Contact forces on a line: energy bounds for ABCD with masses 2 : 1 : 1 : 6

Particles on a continuous line, at zero total momentum, have H = Σpᵢ²/2mᵢ − Σgᵢⱼ δ(xᵢ − xⱼ), with ħ = 1, masses m_A = 2, m_B = 1, m_C = 1 and m_D = 6, and couplings g_AB = 2, g_AC = 0, g_AD = 4, g_BC = 2, g_BD = 4 and g_CD = 1. Bound the bottom E of the spectrum of ABCD, and test its stability.

Bounds given as decimals are rounded outwards (lower ones down, upper ones up), and decimal values of ε down. Percentages come from the printed numbers.

Pairs. If the kinetic energy is shared out as Σaᵢⱼpᵢⱼ², with pᵢⱼ conjugate to xᵢ − xⱼ, each attractive pair contributes at least −g²/4a. With μ the reduced mass, the naive a = 1/(6μ) drops the pairs' overall motion, and Hall and Post's a = (mᵢ + mⱼ)/(2μΣm) does not. Their optimized version also mixes spectators' momenta into each pᵢⱼ (particles are numbered alphabetically). Percentages are gaps to the best upper bound, relative to its size.
The attractive pairs AB, AD, BC, BD and CD get a = (1/4, 1/9, 1/3, 7/36, 7/36) and E ≥ −4 − 36 − 3 − 144/7 − 9/7 = −454/7 (137%), or a = (9/40, 4/15, 1/5, 49/120, 49/120) and E ≥ −40/9 − 15 − 5 − 480/49 − 30/49 ≥ −34.86 (27%). With p₁₂ = (p₁ − p₂)/2 + (11/104)p₃ + (21/104)p₄, p₁₄ = (p₁ − p₄)/2 − (5/21)p₂ − (11/42)p₃, p₂₃ = (p₂ − p₃)/2 + (131/388)p₁ + (65/194)p₄, p₂₄ = (p₂ − p₄)/2 − (31/84)p₁ − (11/42)p₃ and p₃₄ = (p₃ − p₄)/2 − (81/172)p₁ − (19/43)p₂, the shares can be a = (0.25059, 0.30359, 0.47767, 0.42534, 0.20653), rounded down, and E ≥ −29.88 (9.1%).

Orderings. Cut space into the orderings of the particles, and split each contact's g into shares y and y′ for the two orderings that meet there. In one ordering, give the particles numbers u that step up by y from left to right. Completing the squares |∂ᵢΨ + 2mᵢuᵢΨ|², with Σmu shifted to 0, absorbs those shares and leaves the energy ε = −2[Σmu² − (Σmu)²/Σm], so E ≥ min ε. One choice is y = g/2. Another is Barta's, 2mᵢuᵢ = −∂ᵢ ln ψ for ψ = exp(−Σκᵢⱼ|xᵢ − xⱼ|) with κ = μg, and then ε is ψ's local energy. Mirror images are counted together.
Here κ = 4/3 (AB), 0 (AC), 6 (AD), 1 (BC), 24/7 (BD) and 6/7 (CD).
ordering | ε for y = g/2 | 2mu from ψ | its ε
ABCD | −101/5 | −22/3, −65/21, 1/7, 72/7 | −1326/49
ABDC | −133/4 | −22/3, −65/21, 60/7, 13/7 | −1278/49
ACBD | −189/5 | −22/3, −13/7, −23/21, 72/7 | −24.59
ACDB | −189/20 | −22/3, −13/7, 24/7, 121/21 | −32.75
ADBC | −209/5 | −22/3, 12/7, 79/21, 13/7 | −1102/49
ADCB | −101/5 | −22/3, 12/7, −1/7, 121/21 | −30.30
BACD | −21/5 | −121/21, −14/3, 1/7, 72/7 | −30.88
BADC | −521/20 | −121/21, −14/3, 60/7, 13/7 | −29.90
BCAD | −129/5 | −121/21, 1/7, −14/3, 72/7 | −30.88
BDAC | −144/5 | −121/21, −24/7, 22/3, 13/7 | −32.75
CABD | −189/5 | −13/7, −22/3, −23/21, 72/7 | −24.59
CBAD | −209/5 | −13/7, −79/21, −14/3, 72/7 | −1130/49
Halving is limited by ADBC, where u = (0, 2, 4, 5) and E ≥ −2[65 − 21²/10] = −209/5 (53%). Barta's choice is limited by ACDB, and gives E ≥ −32.75 (20%).

Best shares. Maximizing min ε, with y + y′ ≥ g at each contact, is a convex problem, whose solution is rounded here. The last column compares its multipliers with the orderings' probabilities in the best one-term trial state, each rounded so that they add up to 1.
ordering | y | ε | probability
ABCD | 0.48, 1.651, 0.634 | −27.56 | 0.020 / 0.021
ABDC | 0.665, 2.027, 0.366 | −27.55 | 0.096 / 0.103
ACBD | 0.75, 0.349, 1.677 | −27.53 | 0.022 / 0.022
ACDB | 0.789, 1.181, 2.323 | −27.55 | 0.048 / 0.046
ADBC | 2.028, 1.973, −0.667 | −27.53 | 0.149 / 0.168
ADCB | 1.978, −0.181, 2.667 | −27.54 | 0.078 / 0.069
BACD | 1.52, 1.242, 0.723 | −27.54 | 0.029 / 0.029
BADC | 1.335, 1.956, 0.277 | −27.53 | 0.148 / 0.145
BCAD | 2.656, −1.242, 2.022 | −27.54 | 0.057 / 0.047
BDAC | 2.198, 2.044, −0.789 | −27.55 | 0.172 / 0.157
CABD | −0.75, 0.953, 1.802 | −27.54 | 0.077 / 0.077
CBAD | −0.656, 1.047, 1.972 | −27.56 | 0.104 / 0.116
So E ≥ −27.56, and with six decimals in y, E ≥ −27.54 (0.55%, 0.09 s).

Upper bounds. The state exp(−Σ c × gap between neighbours) is continuous if each rate c depends only on the two groups that the gap separates, and an ordering then has weight Π1/c, as does its mirror image.
Barta's ψ has c = 22/3 (A|BCD), 121/21 (B|ACD), 13/7 (C|ABD), 72/7 (D|ABC), 73/7 (AB|CD), 193/21 (AC|BD) and 118/21 (AD|BC), and the weighted mean of its unrounded ε gives E ≤ −27.17. Rates (7.6, 5.4, 2.2, 11, 10, 9.2, 6.1) give −27.29, and a sum of six such terms gives −27.39 (2.8 s).

Result. The same method bounds the fragments, whose energies are the break-up thresholds. For the whole cluster, −27.54 ≤ E ≤ −27.39. The thresholds obey E(ABD) ≥ −24.45, E(BC) + E(AD) ≥ −13.00, E(ACD) ≥ −12.45 and E(BCD) ≥ −9.75, and the rest are no lower than the last, so ABCD is stable by at least 2.9.